The kinetic energy of PS from density matrices under an energy cap

PS has a bond of 1.90 Å, with z pointing from P to S. Ĥ is the Coulomb Hamiltonian of 11 electrons (20 more are frozen) in 8 orbitals: 7σ² 8σ² 9σ² 3π⁴ 4π¹ of Hartree–Fock (ROHF) in cc-pVTZ, and the 2 virtual combinations closest to the STO-3G space. Its rounded integrals define a finite-basis problem, not the continuum one. Energies are in mEh, with totals counted from E(ROHF) = −738.282 Eh. The spin-averaged Fock levels are 7σ −1004 (67% on S), 8σ −688 (58% on P), 9σ −458 (53% on P), 3π −433/−418, 4π −135/77 and 10σ 395 (56% on P). Percentages are uncertified weights of orbitals on atoms and, below, of vectors in excitations i → a of the ROHF determinant (only the largest are listed).

ψ is the lowest of 252 ²B₁ states (in C₂v), and A is the kinetic energy, ½Σp² over the 11 active electrons (in Eh). Operators are projected on these states. Enclose ⟨A⟩ in ψ by semidefinite programs over the 352 elements of the spin-averaged one- and two-electron density matrices, given the electron number N, the spin S and an upper bound U on the energy. Only the mean of S² is imposed, which is weaker than working in the state of largest S_z. Bounds are rounded outwards. Widths are taken from the printed bounds; other table entries, intermediate steps and diagnostics use unrounded values.

The one-electron matrix of A has the rounded eigenvalues 1.354, 1.39, 1.778, 1.779, 2.005, 2.343, 2.546, 3.762. Filling the unrounded ones from either end with 6 up spins and 5 down spins gives A₋ = 18.95 ≤ A ≤ A₊ = 26.65. Shell by shell, ROHF gives 2×2.183 (7σ) + 2×2.202 (8σ) + 2×1.872 (9σ) + 4×1.494 (3π) + 1.580 (4π) ≈ 20.07. Every state has ⟨O†O⟩ ≥ 0 for O ~ aa (D), a†a† (Q) and a†a (G), and ⟨O†O + OO†⟩ ≥ 0 for aaa (T1) and a†aa (T2). For O ~ a†a that keep its spin and spatial symmetry, the eigenstate ψ also obeys 8 Brillouin equations ⟨[Ĥ, O]⟩ = 0 (B) and, being the lowest, stability, ⟨[O†, [Ĥ, O]]⟩ ≥ 0 (St). So ⟨A⟩ lies between the extremes of A over all density matrices that pass these tests and have ⟨Ĥ⟩ ≤ U; no gap is needed. With U = −58.41, from full CI, verified dual solutions give these intervals, whose widths are in units of 0.113, the distance from ROHF's 20.069 to the uncertified true 20.182:
conditions | largest block | seconds | energy ≥ | ⟨A⟩ | width
D and occupations ≤ 2 | 16 | 0.37 | −5254 | [18.95, A₊] | 68
DQ | 16 | 0.49 | −275 | [19.73, 22.97] | 29
DQG | 24 | 1.1 | −66.4 | [20.04, 20.46] | 3.7
DQG + B | 24 | 1.2 | −66.4 | [20.10, 20.42] | 2.8
DQG + T1 + T2 | 160 | 27 | −60.1 | [20.11, 20.28] | 1.5
DQG + T1 + T2 + B | 160 | 26 | −60.1 | [20.14, 20.26] | 1.1

B removes 24% of the DQG width. It cannot raise the energy bound, since the relaxed set is closed under orbital rotations. T1 and T2 take the distance from that bound to U from 7.99 to 1.69, for which a square-root law predicts a width of 0.42×√(1.69/7.99) ≈ 0.19; it is 0.17. Keeping occupations between 0 and 2, DQG + B gives [20.10, 20.47] without D, [20.02, 21.22] without Q and [19.91, 22.89] without G.

On states of this N and S, with the squares O†O sorted by O's spin, the DQG certificates read, with rounded multipliers, A − 20.04 ⪰ 0.00961(U − Ĥ) + squares, whose mean in ψ includes 52% from singlet G, 29% from triplet G and 11% from singlet Q; and 20.46 − A ⪰ 0.0188(U − Ĥ) + squares, whose mean in ψ includes 38% from singlet G, 26% from singlet Q and 25% from triplet G. DQG's extreme one-electron density matrices (uncertified) differ most in:
element | of A | at the minimum | in ψ | at the maximum
4π (one orbital) | 2.5 | 0.058 | 0.076 | 0.258
8σ–10σ | 0.295 | −0.059 | 0.012 | 0.052
3π–4π | 0.211 | −0.101 | −0.045 | −0.011
3π (one orbital) | 1.436 | 1.953 | 1.935 | 1.885
The minimum has |⟨[Ĥ, O]⟩| = 100 for the rotation of 8σ into 10σ, and a violated doublet T2 condition, led by a†(4π) a(4π) a(4π). The maximum has |⟨[Ĥ, O]⟩| = 69 for the rotation of 8σ into 10σ, and a violated doublet T2 condition, led by a†(4π) a(3π) a(10σ).

Looser caps give these intervals, beside the extremes over genuine states under the same cap:
cap U | all ²B₁ states (uncertified) | DQG | DQG + B | DQG + B + St
none | – | [18.95, A₊] | [19.51, 26.45] | [19.65, 25.69]
0 (ROHF) | [19.81, 20.81] | [19.80, 21.27] | [20.01, 21.17] | [20.01, 21.17]
−54.8 (CISD) | [20.07, 20.31] | [20.00, 20.52] | [20.09, 20.49] | [20.09, 20.49]
−58.41 (full CI) | [20.1790, 20.1857] | [20.04, 20.46] | [20.10, 20.42] | [20.10, 20.42]

With no cap, B and St leave 78% of DQG's interval, and B alone 90%. The ROHF value, 20.069, is first excluded by DQG + B, and DQG + T1 + T2 + B proves that correlation in this space raises ⟨A⟩ by 0.07 to 0.20 Eh.